BC¹⁰⁺ at a bond length of 0.5, lowest π state: from a local energy fitted at a few configurations to a proof

An electron moves around two fixed nuclei on the z axis: A, of charge 6, at z = −0.25, and B, of charge 5, at z = 0.25. Its distances are a from A and b from B. E is the lowest level with angular momentum 1 about the z axis. In atomic units, without the constant Coulomb energy between A and B,
  H = −∇²/2 + V, with V = −6/a − 5/b.
A large variational calculation gives E ≈ −12.01888 (computed), and the continuum for this symmetry starts at 0. The task is to prove a lower bound without a basis set.

The configurations are |a − b| ≤ 0.5 ≤ a + b. Let c = (a² + b² − 0.25)/(2ab), the cosine of the angle between the directions to A and B. The lowest state is unique and has no nodes beyond those that its symmetry forces, so it is χ times a function of a and b, where χ = x + iy. As ∇²χ = 0, ∇²(χf) = χΔf, where Δf = ∇²f + 2∇χ·∇f/χ. Then
  |∇a|² = 1, |∇b|² = 1, ∇a·∇b = c, Δa = 4/a, Δb = 4/b.

The local energy of φ = χ exp(−S) is
  W = Hφ/φ = V + ΔS/2 − |∇S|²/2.
For any state ψ of this form, integration by parts gives ⟨ψ|H − W|ψ⟩ = ∫|∇ψ − ψ∇φ/φ|²/2 ≥ 0, so E ≥ inf W (Barta's inequality). Here S must be finite inside the region. It may have cusps, but no kink across a surface, which would add a delta function to W. It is easy to choose the coefficients that maximize the lowest W on a sample of configurations, but that proves nothing, since the optimum tends to push W down wherever it is not sampled. So minimize W numerically to find a counterexample, a simple configuration where W is lower, add it to the sample, and optimize again. The coefficients are rounded one at a time, optimizing the rest again. Rounding can lower W a little. The final bound is a round number just below inf W, and its gap to E comes from the printed numbers. Where W can diverge, the constraint is that its leading coefficient is not negative. Limits are for ε → 0⁺.

Take S = αa + βb + γ(a − b)² + δ ln(3 + a² + b²) + η ln(a + b), for which
  ∂S/∂a = α + 2γ(a − b) + 2δa/(3 + a² + b²) + η/(a + b),
  ∂S/∂b = β − 2γ(a − b) + 2δb/(3 + a² + b²) + η/(a + b),
  ΔS = 4α/a + 8γ(a − b)/a + 4β/b − 8γ(a − b)/b + 4γ − 4γc + 20δ/(3 + a² + b²) − 4δa²/(3 + a² + b²)² − 4δb²/(3 + a² + b²)² − 8δabc/(3 + a² + b²)² + 4η/(a(a + b)) + 4η/(b(a + b)) − 2η/(a + b)² − 2ηc/(a + b)².
The last three terms of S were picked by scanning about 35 simple ones, with constants sized from the variational wave function. That scan already optimized S over all configurations, and proved E ≥ −12.048 with
  S = 2.518a + 1.957b − 0.67(a − b)² + 0.34 ln(3 + a² + b²) − 0.062 ln(a + b).
Here the coefficients are found again from a sample, and the known optimum's gap to E sets how finely to round, and when to stop.

Begin with a sample of typical configurations, drawn at random from the variational wave function and moved to the nearest points of a coarse grid:
  a = 0.5, b = 0.5 (in the midplane): W = −α²/2 − αβ/2 − 3αδ/7 − 3αη/2 − β²/2 − 3βδ/7 − 3βη/2 − 6δ²/49 − 6δη/7 − 3η²/2 + 4α + 4β + γ + 134δ/49 + 13η/2 − 22
  a = 0.875, b = 0.625 (on the side of B): W ≈ −14.857 + 2.2857α + 3.2β − 0.11429γ + 2.1672δ + 2.8444η − (0.70711α + 0.58589β + 0.060609γ + 0.47394δ + 0.862η)² − (0.3959β − 0.19795γ + 0.11907δ + 0.26393η)²
  a = 0.75, b = 0.75 (in the midplane): W ≈ −14.667 + 2.6667α + 2.6667β + 0.44444γ + 2.1892δ + 2.7654η − (0.70711α + 0.54997β + 0.45712δ + 0.83805η)² − (0.44444β + 0.16162δ + 0.2963η)²
  a = 0.35, b = 0.35 (in the midplane): W ≈ −31.429 + 5.7143α + 5.7143β + 2.0408γ + 3.0361δ + 14.327η − (0.70711α − 0.014431β + 0.14942δ + 0.98954η)² − (0.70696β + 0.1525δ + 1.0099η)²
  a = 0.45, b = 0.05 (between A and B, on the side of B): W ≈ −113.333 + 4.44444α + 40β − 24.4444γ + 3.08897δ + 88.8889η − (0.707107α − 0.707107β + 1.13137γ + 0.176501δ)²
  a = 0.375, b = 0.625 (on the side of A): W ≈ −24 + 5.3333α + 3.2β − 0.26667γ + 2.7015δ + 6.9333η − (0.70711α + 0.42426β − 0.14142γ + 0.30036δ + 1.1314η)² − (0.56569β + 0.28284γ + 0.20024δ + 0.56569η)²
  a = 0.375, b = 0.125 (between A and B, on the side of B): W ≈ −56 + 5.33333α + 16β − 1.33333γ + 3.15577δ + 42.6667η − (0.707107α − 0.707107β + 0.707107γ + 0.112017δ)²
  a = 0.625, b = 0.875 (on the side of A): W ≈ −15.314 + 3.2α + 2.2857β − 0.11429γ + 2.1672δ + 2.8444η − (0.70711α + 0.58589β − 0.060609γ + 0.45935δ + 0.862η)² − (0.3959β + 0.19795γ + 0.16669δ + 0.26393η)²
  a = 1.25, b = 1.25 (in the midplane): W ≈ −8.8 + 1.6α + 1.6β + 0.16γ + 1.3128δ + 0.9728η − (0.70711α + 0.65054β + 0.55414δ + 0.54306η)² − (0.27713β + 0.11311δ + 0.11085η)²
The last three were added one at a time, because the fits to smaller samples lost too much in rounding.

Round 1. The best coefficients for the sample are about η = 3.8, δ = 18.683, γ = −2.194, β = −7.898 and α = −6.2514, and the lowest W in it is then −11.856. That is above the computed E, so W must be lower somewhere else.
A counterexample is a = 0.5 + ε, b = ε (at B), where
  εW → 2β − 2γ + 4η − 5.
With these coefficients that is −1.2, so W → −∞. Add it to the sample.

Round 2. The best coefficients for the sample are about η = 2.3, δ = 11.17, γ = −1.747, β = −3.846 and α = −2.7136, and the lowest W in it is then −11.987. That is above the computed E, so W must be lower somewhere else.
A counterexample is a = 0.502, b = 0.002 (on the axis, on the side of B), where
  W ≈ −2511.95 + 3.98406α + 1000β − 996.016γ + 3.02698δ + 1984.16η − (0.707107α + 0.707107β + 0.219176δ + 2.80598η)².
With these coefficients that is −49.5. Add it to the sample.

Round 3. The best coefficients for the sample are about η = 1.8, δ = 8.9, γ = −1.546, β = −2.6156 and α = −1.62, and the lowest W in it is then −12.000. That is above the computed E, so W must be lower somewhere else.
A counterexample is a = 0.52, b = 0.02 (on the axis, on the side of B), where
  W ≈ −261.54 + 3.8462α + 100β − 96.154γ + 3.0028δ + 185.45η − (0.70711α + 0.70711β + 0.23348δ + 2.6189η)².
With these coefficients that is −34.6. Add it to the sample.

Round 4. The best coefficients for the sample are about η = 0.13, δ = 1.285, γ = −0.791, β = 1.4743 and α = 2.0653, and the lowest W in it is then −12.027.
A counterexample is a = 0.6, b = 0.1 (on the axis, on the side of B), where
  W ≈ −60 + 3.3333α + 20β − 16.667γ + 2.8811δ + 29.252η − (0.70711α + 0.70711β + 0.29375δ + 2.0203η)².
With these coefficients that is −12.820. Add it to the sample.

Round 5. The best coefficients for the sample are about η = −0.035, δ = 0.54, γ = −0.697, β = 1.8763 and α = 2.423, and the lowest W in it is then −12.034.
A counterexample is a = 0.2, b = 0.4 (on the side of A), where
  W ≈ −42.5 + 10α + 5β + 0.625γ + 3.0957δ + 23.09η − (0.70711α − 0.22097β − 0.37123γ + 0.033146δ + 0.81023η)² − (0.67169β + 0.26868γ + 0.16792δ + 1.1195η)².
With these coefficients that is −12.118. Add it to the sample.

Round 6. The best coefficients for the sample are about η = −0.039, δ = 0.463, γ = −0.692, β = 1.894 and α = 2.4585, and the lowest W in it is then −12.037.
A counterexample is a = 0.55, b = 0.14 (on the side of B), where
  W ≈ −46.6234 + 3.63636α + 14.2857β − 7.66883γ + 2.93871δ + 22.8903η − (0.707107α + 0.331055β + 0.308363γ + 0.262037δ + 1.50458η)² − (0.624822β − 0.512354γ + 0.0526625δ + 0.90554η)².
With these coefficients that is −12.088. Add it to the sample.

Round 7. The best coefficients for the sample are about η = −0.037, δ = 0.47, γ = −0.697, β = 1.892 and α = 2.4534, and the lowest W in it is then −12.040.
A counterexample is a = 0.3, b = 0.5 (on the side of A), where
  W ≈ −30 + 6.6667α + 4β + 0.33333γ + 2.9169δ + 11.302η − (0.70711α + 0.21213β − 0.19799γ + 0.19054δ + 1.149η)² − (0.67454β + 0.26981γ + 0.20196δ + 0.84317η)².
With these coefficients that is −12.070. Add it to the sample.

Round 8. The best coefficients for the sample are about η = −0.069, δ = 0.28, γ = −0.664, β = 1.978 and α = 2.5446, and the lowest W in it is then −12.042.
A counterexample is a = 0.44, b = 0.6 (on the side of A), where
  W ≈ −21.97 + 4.5455α + 3.3333β + 0.46212γ + 2.6783δ + 6.1196η − (0.70711α + 0.40659β − 0.096167γ + 0.3124δ + 1.0709η)² − (0.57852β + 0.18513γ + 0.19536δ + 0.55627η)².
With these coefficients that is −12.054. Add it to the sample.

Round 9. The best coefficients for the sample are about η = −0.061, δ = 0.35, γ = −0.668, β = 1.956 and α = 2.513, and the lowest W in it is then −12.044.
A counterexample is a = 0.8, b = 0.9 (on the side of A), where
  W ≈ −13.0556 + 2.5α + 2.22222β + 0.277778γ + 1.97955δ + 2.14341η − (0.707107α + 0.589256β − 0.0235702γ + 0.492591δ + 0.762566η)² − (0.390868β + 0.0781736γ + 0.158104δ + 0.229922η)².
With these coefficients that is −12.050. Add it to the sample.

Round 10. The best coefficients for the sample are about η = −0.063, δ = 0.33, γ = −0.662, β = 1.965 and α = 2.519, and the lowest W in it is then −12.046.
A counterexample is a = 0.475, b = 0.025 (between A and B, on the side of B), where
  W ≈ −212.6316 + 4.210526α + 80β − 64.21053γ + 3.060664δ + 168.4211η − (0.7071068α − 0.7071068β + 1.272792γ + 0.1972557δ)².
With these coefficients that is −12.067. Add it to the sample.

Round 11. The best coefficients for the sample are about η = −0.062, δ = 0.34, γ = −0.67, β = 1.957 and α = 2.518, and the lowest W in it is then −12.046.
No configuration is much lower now. With S = 2.518a + 1.957b − 0.67(a − b)² + 0.34 ln(3 + a² + b²) − 0.062 ln(a + b), the inequality W ≥ −12.048, with its denominators cleared, was verified rigorously for all configurations by Bernstein subdivision. That proves E ≥ −12.048, which leaves a gap of 0.029 to the computed E. This bound is the same as the one that the scan had already proved. Without rounding, the lowest W in the sample could reach −12.046 (computed). So no coefficients can give more than about that, and the rest of the gap needs more terms.